One electron on the bare nuclei of C₂H₄N₂O (SMILES O=NC1CN1)

The 9 nuclei of C₂H₄N₂O are fixed by this idealized Z-matrix, in bohr and degrees:
O1
N2 O1 2.35
C3 N2 2.75 O1 112
C4 C3 2.85 N2 119 O1 85
N5 C4 2.75 C3 59 N2 105
H6 C3 2.05 N2 116 O1 −65
H7 C4 2.05 C3 119 N5 −105
H8 C4 2.05 C3 118 N5 105
H9 N5 1.95 C3 109 C4 105
One nonrelativistic electron in ℝ³ has H = −½Δ − Σ Zᵢ/rᵢ in atomic units. We enclose the deepest levels of this ion, C₂H₄N₂O³⁷⁺.

Bounds are rounded outwards (lower ones down, upper ones up). Percentages come from the printed numbers.

Near a nucleus Z, the other 8 attract by Φ + U₁ + U₂ + …, where the multipole Uₗ has the angular mean square (Mₗrˡ)²/(2l+1), so M₁ is the field. Its 1s level should be near e = −Z²/2 − Φ. Distances are shown rounded, but all sums use them unrounded.
O1: Φ = 7/2.35 + 6/4.23 + 6/5.93 + 7/6.63 + 1/5.03 + 1/6.04 + 1/7.36 + 1/6.82 ≈ 7.111, so e ≈ −39.111. The fields, 1.3 from N2, 0.33 from C3, 0.17 from C4, 0.16 from N5 and 4 more, combine to M₁ = 1.91; M₂ = 0.608 and M₃ = 0.231.
N2: Φ = 8/2.35 + 6/2.75 + 6/4.83 + 7/4.68 + 1/4.09 + 1/5.21 + 1/6.56 + 1/4.66 ≈ 9.128, so e ≈ −33.628. The fields, 1.4 from O1, 0.79 from C3, 0.32 from N5, 0.26 from C4 and 4 more, combine to M₁ = 1.49; M₂ = 0.648 and M₃ = 0.329.
C3: Φ = 8/4.23 + 7/2.75 + 6/2.85 + 7/2.76 + 1/2.05 + 1/4.24 + 1/4.22 + 1/3.86 ≈ 10.297, so e ≈ −28.297. The fields, 0.93 from N2, 0.92 from N5, 0.74 from C4, 0.45 from O1 and 4 more, combine to M₁ = 1.10; M₂ = 0.484 and M₃ = 0.277.
C4: Φ = 8/5.93 + 7/4.83 + 6/2.85 + 7/2.75 + 1/4.22 + 2×1/2.05 + 1/3.91 ≈ 8.919, so e ≈ −26.919. The fields, 0.93 from N5, 0.74 from C3, 0.30 from N2, 0.24 from H7 and 4 more, combine to M₁ = 1.62; M₂ = 0.378 and M₃ = 0.211.
N5: Φ = 8/6.63 + 7/4.68 + 6/2.76 + 6/2.75 + 1/4.11 + 2×1/4.09 + 1/1.95 ≈ 8.303, so e ≈ −32.803. The fields, 0.79 from C4, 0.79 from C3, 0.32 from N2, 0.26 from H9 and 4 more, combine to M₁ = 1.79; M₂ = 0.351 and M₃ = 0.169.

Cutting space into disjoint balls and their exterior, with Neumann conditions, lowers every level. For a nucleus alone in a ball of radius d, the slopes of hydrogen's regular s and p solutions at Zd give floors, in units of Z²: O (d = 1) has its first two levels above −0.501×64 and −0.159×64; N (d = 0.8) has its first two levels above −0.503×49 and −0.181×49; C (d = 0.9) has its first two levels above −0.504×36 and −0.183×36; H (d = 0.6) has no level under −2.557. In C3's ball the others attract by at most Σ Z/(distance − 0.9) ≈ 8/3.33 + 7/1.85 + 6/1.95 + 7/1.86 + 1/1.15 + 1/3.34 + 1/3.32 + 1/2.96, which rounds up to 14.9. The exterior's potential is harmonic, so it is lowest on some ball's surface. For each ball, here are that attraction, the floors under its first two levels, and the floor under the potential on its surface.
ball | others | first | second | surface
O1 | 10.3 | −42.4 | −20.5 | −18.3
N2 | 12.5 | −37.2 | −21.4 | −21.3
C3 | 14.9 | −33.1 | −21.5 | −21.6
C4 | 12.7 | −30.9 | −19.3 | −19.4
N5 | 11.1 | −35.8 | −20.0 | −19.9
H9 (the worst H) | 12.6 | −15.2 | – | −14.3
So at most 5 levels lie under ρ = −21.6, set by C3's surface, and the ground energy is at least −42.4, against −722 for the united atom.

With that count, Temple's lower bound lies about σ²/(−21.6 − e) under the energy of a trial function with variance σ². A plain 1s has σ² ≈ M₁²/Z² + 9M₂²/2Z⁴ + 45M₃²/Z⁶. The factor 1 + Σ Uₗ(1/(lZ²) + r/((l+1)Z)), over l ≤ L, cancels those multipoles and gains about 9M₁²/4Z⁴ + 15M₂²/2Z⁶ + 525M₃²/8Z⁸.
O1: σ² ≈ 1.91²/64 + 0.608²/910 + 0.231²/5825 ≈ 0.057, and with every remainder bounded it is at most 0.058, costing 0.058/17.5 = 0.0033. Polarizing gains 0.0020 + 1.1×10⁻⁵ + 2.1×10⁻⁷, and leaves σ² ≤ 0.00060, 4.7×10⁻⁵, 3.3×10⁻⁵ for L = 1, 2, 3.
N2: σ² ≈ 1.49²/49 + 0.648²/534 + 0.329²/2614 ≈ 0.046, and with every remainder bounded it is at most 0.047, costing 0.047/12.0 = 0.0039. Polarizing gains 0.0021 + 2.7×10⁻⁵ + 1.2×10⁻⁶, and leaves σ² ≤ 0.00087, 9.4×10⁻⁵, 4.0×10⁻⁵ for L = 1, 2, 3.
C3: σ² ≈ 1.10²/36 + 0.484²/288 + 0.277²/1037 ≈ 0.034, and with every remainder bounded it is at most 0.036, costing 0.036/6.70 = 0.0054. Polarizing gains 0.0021 + 3.8×10⁻⁵ + 3.0×10⁻⁶, and leaves σ² ≤ 0.00095, 0.00015, 4.8×10⁻⁵ for L = 1, 2, 3.
C4: σ² ≈ 1.62²/36 + 0.378²/288 + 0.211²/1037 ≈ 0.073, and with every remainder bounded it is at most 0.075, costing 0.075/5.32 = 0.014. Polarizing gains 0.0046 + 2.3×10⁻⁵ + 1.7×10⁻⁶, and leaves σ² ≤ 0.0012, 0.00026, 0.00020 for L = 1, 2, 3.
N5: σ² ≈ 1.79²/49 + 0.351²/534 + 0.169²/2614 ≈ 0.066, and with every remainder bounded it is at most 0.066, costing 0.066/11.2 = 0.0059. Polarizing gains 0.0030 + 7.9×10⁻⁶ + 3.3×10⁻⁷, and leaves σ² ≤ 0.00046, 8.7×10⁻⁵, 7.3×10⁻⁵ for L = 1, 2, 3.

Lehmann's method treats the 5 functions together: if (H−λ)(H−ρ) is negative on the span of m of them, m levels lie between λ and ρ. Terms between sites are bounded by Cauchy–Schwarz. This and Ritz's upper bounds take 0.6 s of interval arithmetic. The table has each level's enclosure without polarization, its widths before rounding as L grows, and the best enclosure.
level | near | L=0 | widths at L=1, 2, 3 | best | width/Φ
1 | O1 | [−39.1141, −39.1107] | 3×10⁻⁵, 2×10⁻⁶, 2×10⁻⁶ | [−39.112750, −39.112748] | 3×10⁻⁵%
2 | N2 | [−33.6315, −33.6275] | 7×10⁻⁵, 7×10⁻⁶, 3×10⁻⁶ | [−33.629641, −33.629637] | 4×10⁻⁵%
3 | N5 | [−32.8088, −32.8028] | 4×10⁻⁵, 7×10⁻⁶, 6×10⁻⁶ | [−32.805924, −32.805917] | 8×10⁻⁵%
4 | C3 | [−28.3021, −28.2968] | 0.0001, 2×10⁻⁵, 7×10⁻⁶ | [−28.298982, −28.298975] | 7×10⁻⁵%
5 | C4 | [−26.934, −26.919] | 0.0002, 4×10⁻⁵, 3×10⁻⁵ | [−26.92391, −26.92387] | 0.0004%

The N levels spread over at least 0.823, from N2 up to N5. The C levels spread over at least 1.37, from C3 up to C4. To more digits C4's e is in [−26.9192434, −26.9192433], so level 5 lies between 0.00462 and 0.00467 below it. The balls' −42.4 was 8.4% too low.